Grand potential of free fermions on a three-dimensional net with coordination 3, 4 and 5 at T = 1/2

The infinite net has sites A, B, C and D in each cell (r₁,r₂,r₃). The bonds are A–C, A–C(0,0,−1), A–D, A–D(0,0,−1), B–B(1,0,0), B–C, B–D(0,−1,0), C–C(1,0,0) and their translates, where a bare letter means cell 0. Spinless fermions hop with the one-particle matrix h, whose elements are −1 on every bond, at zero chemical potential. With Boltzmann's constant 1, bound W = −T ln 2 − Ω, where Ω is the grand potential per site.

Bounds are rounded outwards (lower ones down, upper ones up), and the gaps between them come from the printed numbers.

Over h's eigenvalues ε, Ω = ⟨ε⟩/2 − T⟨ln 2cosh(ε/2T)⟩. So W is the mean of g(x) = (1/2) ln cosh(√x) over the spectrum of x = h². As a sum of T ln(1 + x/ν²) over Matsubara frequencies ν, g has derivatives of alternating sign. The absolute entries of h map the site weights (3, 3, 4, 2) to (12, 12, 17, 9), at most 9/2 times as much, so x ≤ 81/4.

Summing the squares in a row of hᵏ gives the diagonal of h²ᵏ.
At A, h²: 4×1² = 4; h⁴: 4² + 2×2² + 8×1² = 32; h⁶: 2×9² + 2×7² + 10×2² + 16×1² = 316; h⁸: 32² + 2×20² + 4×15² + 2×14² + 2×10² + 6×4² + 8×3² + 16×2² + 20×1² = 3568.
At B, h²: 4×1² = 4; h⁴: 4² + 2×2² + 8×1² = 32; h⁶: 10² + 2×8² + 6² + 2×3² + 6×2² + 16×1² = 322; h⁸: 32² + 2×25² + 2×14² + 2×13² + 4×10² + 6×4² + 8×3² + 16×2² + 16×1² = 3652.
At C, h²: 5×1² = 5; h⁴: 5² + 3×2² + 11×1² = 48; h⁶: 3×10² + 2×9² + 2×3² + 11×2² + 16×1² = 540; h⁸: 48² + 2×25² + 20² + 4×16² + 4×15² + 3×12² + 4×4² + 14×3² + 18×2² + 14×1² = 6586.
At D, h²: 3×1² = 3; h⁴: 3² + 2² + 7×1² = 20; h⁶: 2×7² + 6² + 7×2² + 14×1² = 176; h⁸: 2×20² + 3×12² + 4×10² + 6×4² + 2×3² + 18×2² + 20×1² = 1838.

For k = 0, 1, …, the moments mₖ = ⟨xᵏ⟩ begin 1, 4, 33, 677/2, 3911, 48799, 1284963/2, 8798479. The means of (81/4 − x)xᵏ begin 65/4, 48, 1319/4, 23549/8, 121595/4, 1382793/4.

A Gauss, Radau or Lobatto rule replaces the spectrum by a few weighted nodes with the same moments up to order K, fixing none, one or both ends of x's range as nodes. The others are the roots of a polynomial that is orthogonal under the weight which vanishes at those ends. The rule integrates a Hermite interpolant of g, whose remainder has one sign, so rules with a node at 0 give lower bounds and the others upper bounds.
K = 1: Lobatto gives (65/81) g(0) + (16/81) g(81/4), so W ≥ 0.375.
   Gauss gives g(4), so W ≤ 0.663.
K = 2: Radau gives (17/33) g(0) + (16/33) g(33/4), so W ≥ 0.529.
   Radau gives 0.9395 g(192/65) + (272/4497) g(81/4) ≈ 0.497 + 0.115, so W ≤ 0.612.
K = 3: Lobatto gives 0.4574 g(0) + 0.5222 g(1319/192) + 0.02038 g(81/4) ≈ 0 + 0.5047 + 0.0388, so W ≥ 0.543.
   Gauss, from the roots of 34x² − 413x + 530, gives 0.7246 g(1.458) + 0.27536 g(10.689) ≈ 0.2174 + 0.3549, so W ≤ 0.573.
K = 4: Radau, from the roots of 1060x² − 17894x + 57923, gives 0.3682 g(0) + 0.4795 g(4.366) + 0.1523 g(12.51) ≈ 0 + 0.338 + 0.217, so W ≥ 0.555.
   Radau, from the roots of 97742x² − 1024189x + 1041886, gives 0.6624 g(1.142) + 0.32927 g(9.3368) + 0.008371 g(81/4) ≈ 0.1613 + 0.3893 + 0.0159, so W ≤ 0.567.
K = 5: Lobatto, from the roots of 2083772x² − 31262698x + 86979819, gives 0.3406 g(0) + 0.45788 g(3.6896) + 0.19804 g(11.313) + 0.003460 g(81/4) ≈ 0 + 0.2859 + 0.2645 + 0.0066, so W ≥ 0.5570.
   Gauss, from the roots of 42654x³ − 893312x² + 4435450x − 2700883, gives 0.5500 g(0.7059) + 0.3572 g(6.557) + 0.092804 g(13.680) ≈ 0.08742 + 0.33460 + 0.13949, so W ≤ 0.5616.

Gaps are relative to the last row's midpoint, W ≈ 0.560, and some odd K are skipped.
K | W ≥ | W ≤ | gap/W
6 | 0.5587 | 0.5607 | 0.36%
7 | 0.55910 | 0.55988 | 0.14%
8 | 0.55939 | 0.55973 | 0.061%
10 | 0.559496 | 0.559560 | 0.011%
12 | 0.559518 | 0.559531 | 0.0023%
14 | 0.5595222 | 0.5595247 | 0.00045%
These rules and 14 exact moments took 0.5 s. The high-temperature series begins 1 − 11/8 + 677/180 − 66487/5040 ≈ −9.806, with growing terms. Over a range of T, K = 8 gives:
T | W ≥ | W ≤
2 | 0.231543 | 0.231544
1 | 0.393006 | 0.393009
1/2 | 0.55939 | 0.55973
1/4 | 0.6770 | 0.6827
1/8 | 0.741 | 0.761

Now reverse the hopping's sign on the bonds A–D and C–C(1,0,0) and their translates.
At A, h²: 4×1² = 4; h⁴: 4² + 8×1² = 24; h⁶: 2×7² + 2×5² + 2×2² + 16×1² = 172.
At B, h²: 4×1² = 4; h⁴: 4² + 8×1² = 24; h⁶: 4×6² + 18×1² = 162.
At C, h²: 5×1² = 5; h⁴: 5² + 11×1² = 36; h⁶: 2×8² + 2×7² + 6² + 4×2² + 18×1² = 296.
At D, h²: 3×1² = 3; h⁴: 3² + 7×1² = 16; h⁶: 6² + 2×5² + 14×1² = 100.
The moments become 1, 4, 25, 365/2, 1447, 12189, …, first differing at m₂. With the same K for both models, it takes K = 3 to prove that this lowers Ω, by W ≥ 0.587 against the old bound, W ≤ 0.573.